Resonant atoms and molecules on the square-kagome lattice at filling 2

Each site of the infinite square-kagome lattice (a square array of squares of A sites, whose facing sides form triangles with a shared tip B) holds any number of atoms a and molecules b, with n = n_a + 2n_b. An A site (2/3 of all) has 2 square bonds and 2 tip bonds, and a B site has 4 tip bonds.
H = −Σ_square K_ij − 2 Σ_tip K_ij + Σ u_i, with K_ij = a_i†a_j + ½b_i†b_j + h.c. and u = 30n(n − 1) − 30n_b − (15/2)(b†a² + h.c.).
Bound e, the lowest energy per site at mean density ⟨n⟩ = 2.

Bounds and percentage ranges are rounded outwards (lower ends down, upper ends up), and the tail's coefficients down. Gaps and other percentages come from the printed numbers.

Anderson's bound writes H as a sum of overlapping cluster Hamiltonians h, each at least its lowest level. A chemical potential handles the density: replacing u by v = u − 30n shifts e by −60. Each h conserves N = Σ n, so small N can be diagonalized (levels at or near the minimum are rounded down, to certified floors). For the tail of large N, h is bounded by a sum of one-site floors, since ±K_ij ≤ n_i + n_j, and b†a² + h.c. ≤ 4n_b + ¼n_a(n_a − 1) gives u ≥ −(465/8)n + (225/8)n².
A square bond has h = −K₁₂ + (1/6)(v₁ + v₂). For N = 0…5 the lowest levels are 0, −6, −10.4093, −10.9406, −11.17737, 1.7073. For whole n the floor is 4.6875n² − 15.6875n ≥ 8n − 28.875 on each end, so h ≥ 8N − 57.75, which is at least −9.75 from N = 6 on.
A tip bond, from A to B, has h = −2K₁₂ + (1/3)v₁ + ¼v₂. For N = 0…5 the lowest levels are 0, −11.1085, −18.4281, −19.3289, −19.5924, 0.7913. For whole n the floor is 9.375n² − 31.375n ≥ 20n − 69.75 on A and 7.03125n² − 24.032n ≥ 20n − 68.815 on B, so h ≥ 20N − 138.565, which is at least −18.565 from N = 6 on.
So e ≥ 60 + 2/3 × (−11.17737) + 4/3 × (−19.5924) ≥ 26.4252.

Trial states bound e from above. The best Gutzwiller product of one-site states that was found has n = 2 on A, and n = 2 on B. On-site energy 26.62883 and hopping 0 give e ≤ 26.6289. Products of clusters of 2 sites, holding 1/4 of the square bonds and 1/4 of the tip bonds, give 26.6160. Those of 3 sites, holding 1/2 of the square bonds and 1/2 of the tip bonds, give 26.6026. A pair gas starts from n = 2 everywhere, each site in its lowest state, with energy 26.6288. Exciting a bond to the normalized first-order correction to its two sites costs Δ = 120.3, with matrix element τ = 1.012 and 2.024 on square and tip bonds. Let ψ be the square root of a distribution that excites disjoint bonds with weight y² each, y = 0.0084 and 0.017. As ψ ≥ 0 and no off-diagonal element of H is positive, other hops can be dropped, and a bond that is excited with probability w adds at most w(Δ − 2τ/y). The monomer–dimer recursion gives w ≥ 0.00007046 and 0.0002885. With 2/3 and 4/3 bonds per site that adds at most −0.0509, so e ≤ 26.5779.

In the table, a cluster's bonds first have equal weights within a class, each with its share of its ends. Then each u, n and bond gets its own weight. The chemical potential is optimized for every entry. Sectors up to the listed N (lower for a row's smaller clusters) are certified one by one, on symmetric states, which hold the lowest level by Perron–Frobenius. A star is all the bonds at one site. A star's rim is the bonds among its tips. An asterisk means that the tail's floor is reached, so a higher N could do better. Gaps from the reweighted bounds to 26.5779 are relative to T = 0.103, the size of the retained hopping energy in the pair gas.
clusters | sites | N ≤ | states in the largest sector | e ≥ (equal) | e ≥ (reweighted) | gap | seconds
bonds | 2, 2 | 18 | 385 | 26.4257 | 26.4284 | 145% | 0.7
pairs of adjacent bonds of one class | 3, 3, 3 | 12 | 634 | 26.4957 | 26.5219* | 54% | 2
triangles | 3 | 10 | 332 | 26.5196 | 26.5196 | 57% | 0.1
4-rings + tip bonds | 4, 2 | 12 | 977 | 26.4440 | 26.4520 | 122% | 0.3
stars | 5, 5 | 19 | 137586 | 26.5468 | 26.5664* | 11% | 190
stars with their rims | 5, 5 | 15 | 54780 | 26.5436 | 26.5595* | 18% | 20

For the stars, leaving the weights of n, of u or of the bonds unoptimized gives 26.5499, 26.5477 or 26.5631. With all weights free, also making equivalent sites agree on every P(n) up to n = 5 gives 26.5728. Thus 26.5728 ≤ e ≤ 26.5779, and the Gutzwiller bound is too high by 49% to 55% of T.

With the hopping scaled by s, using reweighted pairs of adjacent bonds of one class (the Gutzwiller bound stays at 26.6289):
s | e ≥
1/4 | 26.6224
1/2 | 26.6034
3/4 | 26.5703
5/4 | 26.4564 (limited by the tail)
3/2 | 26.3733
2 | 26.1339
As e is concave in s, the true hopping energy at s = 1 is at least (26.3733 − 26.5779)/0.5 = −0.4092 and at most (26.5779 − 26.6224)/0.75 < −0.0593.